²⁸Al in the d5/2–s1/2–d3/2 shell model with a contact force

²⁸Al is modelled as five protons and seven neutrons outside an inert ¹⁶O core, in the finite basis of the orbits 0d5/2, 1s1/2 and 0d3/2 at ε = 0, 0.9 and 5.1 MeV. They interact only through the contact force −C b³ δ(r₁ − r₂), for oscillator orbitals of length b, with C = 100 MeV for pairs of isospin 0 and 60 MeV for isospin 1. Bound the ground-state energy E, the lowest of 69,784 levels.

Bounds are rounded outwards (lower ones down, upper ones up). Gaps come from the printed numbers.

Diagonal elements of the interaction V, in MeV:
d5/2–d5/2, J = 0…5: −3.00, −2.71, −0.69, −1.52, −0.29, −2.38
d5/2–s1/2, J = 2, 3: −0.79, −1.98 (T = 0) and −0.71, 0 (T = 1)
d5/2–d3/2, J = 1…4: −6.00, −2.38, −1.24, −2.38 (T = 0) and 0, −0.34, 0, −1.14 (T = 1)
s1/2–s1/2, J = 0, 1: −2.44, −4.07
s1/2–d3/2, J = 1, 2: −1.98, −1.19 (T = 0) and 0, −0.48 (T = 1)
d3/2–d3/2, J = 0…3: −2.00, −2.00, −0.40, −2.00
Between J = 0 pairs in d5/2, s1/2, d3/2, V ≈ [−3.00, −1.03, −2.45; −1.03, −2.44, −0.84; −2.45, −0.84, −2.00].

Average over all determinants of protons (d5/2)⁵, neutrons (d5/2)⁶ (s1/2)¹. Pair counts times means of the unrounded V, isospin 0 then 1, are 17.5·(−2.143) + 37.5·(−0.600) for d5/2–d5/2 and 2.5·(−1.488) + 8.5·(−0.298) for d5/2–s1/2. With Σε = 0.9, this centroid gives E ≤ −65.35.

H is the sum over 66 pairs of V + (ε₁ + ε₂)/11, whose lowest eigenvalues, with their (J, T), are at least −8.947 (1, 0), −5.259 (0, 1), −3.550 (3, 0), −3.270 (2, 0) and −3.097 (1, 0). So E ≥ 66·(−8.947) ≥ −590.51. By Yang's bound one pair state holds at most 12·14/(2·24) = 7/2 pairs, so filling the multiplets gives E ≥ (21/2)·(−8.947) + (21/2)·(−5.259) + (49/2)·(−3.550) + (35/2)·(−3.270) + 3·(−3.097) ≥ −302.66.

Minimizing ⟨H⟩ over two-body density matrices that obey necessary conditions gives a lower bound. Coupled to good angular momentum, the matrix has 63 entries, with ⟨T²⟩ ≥ 2. D, Q and G require ⟨O†O⟩ ≥ 0 for O = aa, a†a† and a†a, and T1 and T2 require ⟨O†O + OO†⟩ ≥ 0 for a†a†a† and a†a†a, in blocks labelled by the rank and isospin of O. Where a row's optimum clearly violates a block not yet imposed, one is named. The last row gives up isospin averaging, to fix exactly Z = 5 valence protons.
conditions | blocks, largest size | E ≥ | gap | violated eigenvalue | time
D | 10, 5 | −420.83 | 3247% | G(1, 0): −5.1 | 30 ms
DQ | 20, 5 | −419.35 | 3233% | G(1, 0): −5.0 | 40 ms
DG | 22, 8 | −93.73 | 167% | Q(3, 0): −0.078 | 0.1 s
DQG | 32, 8 | −93.06 | 161% | T2(3/2, 1/2): −0.27 | 0.1 s
+T1 | 45, 22 | −89.83 | 131% | T2(5/2, 1/2): −0.13 | 0.2 s
+T2 | 60, 66 | −85.04 | 85% | – | 1 s
+sharp Z | 64, 130 | −81.84 | 55% | – | 13 s
From above, Hartree–Fock (0.4 s) gives −69.15 and diagonalization (69,784 states, 9.8 s) gives −75.97. So −81.84 ≤ E ≤ −75.97 MeV, with the lower bound from the +sharp Z row, whose own certificate isn't printed. Gaps to that upper bound are shares of 10.62 MeV, the trial state's gain below the centroid.

In the trial state, the DQG certificate's squares make up its gap of 17.09 MeV (G 83%, Q 13%, D 4%). Of its 12 G blocks, these matter most. Listed, from unrounded values, are the lowest eigenvalue at the DQ optimum, the MeV lost if the block is dropped, its squares' value in the trial state, and the main transitions in its leading square.
block | eigenvalue | loss | value | transitions
(1, 0) | −5.00 | 18 | 1.61 | 52% d3/2→d5/2, 18% s1/2→s1/2, 17% d3/2→d3/2
(1, 1) | −1.33 | 13 | 5.38 | 39% d3/2→d5/2, 24% d5/2→d5/2, 18% d5/2→d3/2
(2, 1) | −1.33 | 7.2 | 2.11 | 31% d3/2→d5/2, 22% d5/2→d5/2, 16% s1/2→d5/2
(3, 0) | −5.00 | 6.0 | 1.24 | 37% d3/2→d5/2, 34% d5/2→d5/2, 17% d3/2→d3/2
(2, 0) | −5.00 | 2.5 | 0.86 | 31% d3/2→s1/2, 31% s1/2→d5/2, 26% d5/2→s1/2
(0, 1) | 0.10 | 1.6 | 0.61 | 76% s1/2→s1/2, 15% d5/2→d5/2, 9% d3/2→d3/2
(3, 1) | −1.33 | 1.2 | 2.07 | 32% d5/2→d5/2, 21% s1/2→d5/2, 20% d5/2→s1/2
(4, 1) | −1.33 | 0.15 | 0.28 | 75% d3/2→d5/2, 18% d5/2→d5/2, 7% d5/2→d3/2

The orbits' occupations (uncertified), and the number of pairs in the fullest J = 0 isotriplet, with I the total spin:
optimum | d5/2 | s1/2 | d3/2 | pairs | ⟨I²⟩
DQ | 6.00 | 2.00 | 4.00 | 46.00 | −650.0
DQG | 6.80 | 2.23 | 2.97 | 1.85 | 0.0
+T1 | 7.10 | 2.37 | 2.53 | 1.80 | 0.02
+T2 | 7.61 | 2.52 | 1.87 | 2.12 | 1.9
Hartree–Fock | 7.84 | 3.36 | 0.81 | 2.13 | 21.1
diagonalization | 7.56 | 2.82 | 1.62 | 1.98 | 2.0

With ⟨H⟩ ≤ −75.97 added, the last rung proves that the lowest state has, on average, 4.98 to 10.41 nucleons in d5/2, 0.02 to 4.00 in s1/2 and 0.17 to 4.34 in d3/2. So d5/2 holds at least 0.59 fewer than the 11 of simple filling.